Weighted clusters for the transverse-field Ising ferromagnet on a bond-depleted face-centred cubic lattice, J = (−0.2, −1, −0.3, −0.5), h = 3.5

Spins 1/2 with Pauli matrices X, Y, Z sit on an infinite face-centred cubic lattice with 1/9 of its bonds removed. Its 3D cell has three sites (A, B1, B2), and B1(−1,0,0) is B1 shifted by (−1,0,0) cells. Each cell's 16 bonds form four symmetry classes:
class 1, J₁ = −0.2: A–B1, A–B1(−1,0,0), A–B1(0,−1,0), A–B1(−1,−1,0), A–B2, A–B2(1,0,0), A–B2(0,−1,0), A–B2(1,−1,0) (making sheets)
class 2, J₂ = −1: B1–B2(0,0,−1), B1–B2(1,0,−1), B1–B2(0,−1,−1), B1–B2(1,−1,−1) (making sheets)
class 3, J₃ = −0.3: A–A(1,0,0), A–A(0,1,0) (making sheets)
class 4, J₄ = −0.5: B1–B1(0,1,0), B2–B2(1,0,0) (making chains)
H = Σ J ZᵢZⱼ − h Σ Xᵢ counts each bond once, with h = 3.5. Bound the ground-state energy per site, e.

Bounds are rounded outwards (lower ones down, upper ones up). Gaps and percentages come from the printed numbers.

Let z₁, z₂, z₃, z₄ be the means of ⟨ZZ⟩ over each class and x(A), x(B) those of ⟨X⟩ over each letter's sites. Then e = −(8/15)z₁ − (4/3)z₂ − 0.2 z₃ − (1/3)z₄ − (7/6)x(A) − (7/3)x(B). A site's X term anticommutes with its half of its bonds, of norm 1.4 at an A site and 2.9 at a B site. Their squares add, so e ≥ −(1/3)√(3.5² + 1.4²) − (2/3)√(3.5² + 2.9²) ≥ −4.2868.

Any state bounds e from above. These repeat a unit along the given cell vectors, perhaps with commuting or disjoint gates on top, so that interval arithmetic can evaluate them on the infinite lattice.
optimized unit | repeated by | e ≤
three unentangled spins | (1,0,0) (0,1,0) (0,0,1) | −3.7441
three spins with 16 commuting gates exp(−iθSᶻSᶻ), one a bond, in local axes | (1,0,0) (0,1,0) (0,0,1) | −3.7639
one 16-site and one 8-site cluster | (2,2,0) (2,−2,0) (1,0,1) | −3.7568
one 16-site and one 8-site cluster joined by five 4-site gates | (2,2,0) (2,−2,0) (1,0,1) | −3.7626

For Anderson's cluster bound, spread one cell's total couplings, −1.6 for z₁, −4 for z₂, −0.6 for z₃, −1 for z₄, −3.5 for x(A) and −7 for x(B), over the matching terms in a cluster, to make an operator W. Averaged over its symmetry copies, ⟨W⟩ = 3e in the ground state, so e ≥ λ/3 for its lowest eigenvalue λ. The weights can be tuned, and other terms added with weights that cancel over equivalent places, since neither changes that average. These are four of 34 clusters tried with tuned weights, each the best trade-off of bound and simplicity in its size range, except II, picked as a weaker contrast:
I, a square with three of its 23 neighbours: A, B1, B2(0,0,−1), B1(−1,0,0), A(0,1,0), B1(0,1,0), B1(−1,1,0)
II, a tetrahedron with four of its 24 neighbours: B1, B1(0,1,0), B2(0,0,−1), B2(1,0,−1), A(0,1,0), A(0,0,−1), A(1,1,0), A(0,1,−1)
III, a square with five of its 23 neighbours: A, B1, B2(0,0,−1), B1(−1,0,0), A(0,1,0), B1(0,1,0), B1(−1,1,0), B2(1,0,−1), B2(−1,0,−1)
IV, B1 with its ten neighbours: B1, B1(0,1,0), B1(0,−1,0), A, A(1,0,0), A(0,1,0), A(1,1,0), B2(0,0,−1), B2(1,0,−1), B2(0,−1,−1), B2(1,−1,−1)

The table has certified lower bounds on e, with the number of free weights in brackets. The gap is from a row's best bound to the best trial state's energy, relative to that energy's magnitude, 3.7639.
cluster | sites | bonds by class | equal weights | tuned weights | added pair terms | added three-site terms | gap | seconds
I | 7 | 6+4+1+2 | −3.9332 | −3.8825 (6) | −3.8824 (15) | −3.8824 (54) | 3.1% | 0.5
II | 8 | 8+4+2+2 | −3.9013 | none free | none free | none free | 3.7% | <0.1
III | 9 | 6+8+1+4 | −3.8769 | −3.8336 (10) | −3.8322 (28) | −3.8321 (132) | 1.8% | 10
IV | 11 | 8+8+4+4 | −3.8753 | −3.8141 (6) | −3.8133 (14) | −3.8132 (49) | 1.3% | 3
On IV, tuned weights close 55% of the gap from −3.8753, added pair terms 0.72% and added three-site terms 0.090%. The 7 sites of I beat the 8 of II by 0.0189.

Number the sites of IV from 1 to 11. Each row's terms share its weight evenly.
for | terms | equal weight | mean in a ground state of that W | tuned weight
z₁ | 1–4, 1–5, 1–6, 1–7 | −0.8 | 0.324 | −1.5
z₁ | 2–6, 2–7, 3–4, 3–5 | −0.8 | 0.285 | −0.1
z₂ | 1–8, 1–9, 1–10, 1–11 | −2 | 0.511 | −3.9
z₂ | 2–8, 2–9, 3–10, 3–11 | −2 | 0.466 | −0.1
z₃ | 4–5, 6–7 | −0.3 | 0.212 | −0.3
z₃ | 4–6, 5–7 | −0.3 | 0.203 | −0.3
z₄ | 1–2, 1–3 | −0.5 | 0.508 | −1.2
z₄ | 8–9, 10–11 | −0.5 | 0.420 | 0.2
x(A) | 4, 5, 6, 7 | −3.5 | 0.922 | −3.5
x(B) | 1 | −1 | 0.610 | −4.3
x(B) | 2, 3 | −2 | 0.777 | −0.7
x(B) | 8, 9, 10, 11 | −4 | 0.802 | −2
Equal weights let x(B) be 0.610 on site 1 but 0.802 on the equivalent site 8. Tuning gives these two terms the weights −4.3 and −0.50, and both means become 0.741 in a mixture of the tuned W's lowest states. With these rounded weights, interval Cholesky factorization proves W ≥ −11.4430, so e ≥ −3.8144. The table's −3.8141 comes from a separate certificate, with the weights tuned to seven decimals.

The best lower bound is the table's entry for IV with added three-site terms, whose certificate isn't printed. So −3.8132 ≤ e ≤ −3.7639, which is 0.0198 to 0.0691 below the unentangled state's −3.7441. Quantum Monte Carlo on 1200 sites at temperature 1/10 gives an uncertified −3.7667 ± 0.0011, 94% of the way from the lower bound to the upper.
uncertified mean | optimum of cluster IV | best trial state | difference × coefficient in e
z₁ | 0.2682 | 0.3239 | −0.0297
z₂ | 0.4934 | 0.5638 | −0.0939
z₃ | 0.2022 | 0.2106 | −0.0017
z₄ | 0.4748 | 0.5534 | −0.0262
x(A) | 0.9264 | 0.9003 | 0.0305
x(B) | 0.7426 | 0.6697 | 0.1701
The last column adds up to 0.0491, which differs from cluster IV's gap of 0.0493 owing to rounding.

Retuning cluster IV, without added terms, at other values of h gives these bounds, beside some of its uncertified means:
h | e ≥ | x(A) | x(B)
0.5 | −2.4293 | 0.18 | 0.09
1.5 | −2.6618 | 0.51 | 0.27
2.5 | −3.1213 | 0.77 | 0.48
4.5 | −4.6860 | 0.98 | 0.89
5.5 | −5.6299 | 0.99 | 0.95
7.5 | −7.5812 | 1.00 | 0.98
Used as a trial state at another h, the original ground state has energy e + (−(1/3)x(A) − (2/3)x(B))(h − 3.5), which can't be below that row's bound. Since e ≤ −3.7639, h = 4.5 gives (1/3)x(A) + (2/3)x(B) ≤ (−4.6860 + 3.7639)/(−1) ≤ 0.923 and h = 2.5 gives (1/3)x(A) + (2/3)x(B) ≥ (−3.1213 + 3.7639)/1 ≥ 0.642.